A particle in a convex heptagon

The vertices are A(0, 0), B(3, 0), C(6, 1), D(6, 2), E(4, 3), F(3, 3) and G(0, 1). Bound the lowest eigenvalue λ of the continuum −∇² with hard walls.

Bounds are rounded outwards (lower ones down, upper ones up), and mean energies are rounded up. Gaps and errors come from the printed bounds.

Each side has a linear function d that vanishes on it, and a point's distance from it is d/|∇d|.

side | function | length | value at (7/2, 3/2) | length/distance
AB | d₁ = y | 3 | 3/2 | 2
BC | d₂ = 3y + 3 − x | √10 | 4 | 5/2
CD | d₃ = 6 − x | 1 | 5/2 | 2/5
DE | d₄ = 10 − x − 2y | √5 | 7/2 | 10/7
EF | d₅ = 3 − y | 1 | 3/2 | 2/3
FG | d₆ = 2x + 3 − 3y | √13 | 11/2 | 26/11
GA | d₇ = x | 1 | 7/2 | 2/7

The area is S = 12.5, the perimeter P = 15.004, and the last column adds up to Q = 9.6446. As 2d₂ + 3d₅ + d₆ = 18, the inradius is R ≤ 18/(2√10 + 3 + √13) ≤ 1.393. With j = 2.4048255… the first zero of J₀, the classical inequalities for convex regions give:

name | inequality | bound
Hersch | λ ≥ (π/2R)² | 1.271
Makai | λ ≥ (πP/4S)² | 0.8887
Faber–Krahn | λ ≥ πj²/S | 1.453
Pólya–Szegő | λ ≤ j²Q/2S | 2.232
Pólya | λ ≤ (πP/2S)² | 3.555

Next, |∇ψ|² = (1/28)(2∂xψ − 3∂yψ)² + (3/44)(2∂xψ + 3∂yψ)² + (5/77)(3∂xψ − ∂yψ)². The longest chords in these directions are (9/11)×(2, −3) (between F and (51/11, 6/11)), 1×(2, 3) (between F and (1, 0)) and (4/3)×(3, −1) (between C and (2, 7/3)). On a chord t×v, the squared derivative along v costs at least π²/t², so λ ≥ π²(121/2268 + 3/44 + 45/1232) ≥ 1.559.

Barta's bound is the infimum of −∇²φ/φ for a positive φ. With φ = d₁^0.3 d₂^0.7 d₃^0.8 d₄^0.4 d₅^0.3 d₆^0.7 d₇^0.5 that ratio is

0.21/d₁² + 2.1/d₂² + 0.16/d₃² + 1.2/d₄² + 0.21/d₅² + 2.73/d₆² + 0.25/d₇² − 1.26/(d₁d₂) + 0.48/(d₁d₄) + 0.18/(d₁d₅) + 1.26/(d₁d₆) − 1.12/(d₂d₃) + 2.8/(d₂d₄) + 1.26/(d₂d₅) + 10.78/(d₂d₆) + 0.7/(d₂d₇) − 0.64/(d₃d₄) + 2.24/(d₃d₆) + 0.8/(d₃d₇) − 0.48/(d₄d₅) − 2.24/(d₄d₆) + 0.4/(d₄d₇) − 1.26/(d₅d₆) − 1.4/(d₆d₇).

Exact Bernstein coefficients on 18 triangles show it to be at least 1.25. At (3.4, 1.8), where d = (1.8, 5, 2.6, 3, 1.2, 4.4, 3.4), it is 1.256. This bound is below Faber–Krahn's.

Crouzeix–Raviart elements prove λ₂ ≥ 3.45, so Temple's bound is mean − variance/(3.45 − mean). The trial states are d₁d₂d₃d₄d₅d₆d₇ times a polynomial. The mean energy and variance below belong to the polynomial that is best for Temple, and Rayleigh's upper bound has its own.

degree | terms | mean | variance | Temple | Rayleigh | gap/Rayleigh | time
0 | 1 | 2.273 | 3.62 | no bound | 2.273 | – | 8 ms
1 | 3 | 2.180 | 3.30 | no bound | 2.171 | – | 10 ms
2 | 6 | 2.0952 | 2.6488 | 0.140 | 2.047 | 93% | 10 ms
4 | 15 | 2.075 | 2.136 | 0.521 | 1.997 | 74% | 20 ms
6 | 28 | 2.065 | 1.733 | 0.813 | 1.982 | 59% | 30 ms
8 | 45 | 2.044 | 1.4624 | 1.003 | 1.9765 | 49% | 50 ms

Lehmann–Goerisch with 841 quintic finite-element functions gives 1.972294 ≤ λ ≤ 1.972297. Measured from the latter, Temple's error at degree 8 is about 230 times Rayleigh's. At B, with 161.6°, ψ grows as r^1.11, but these polynomials as r².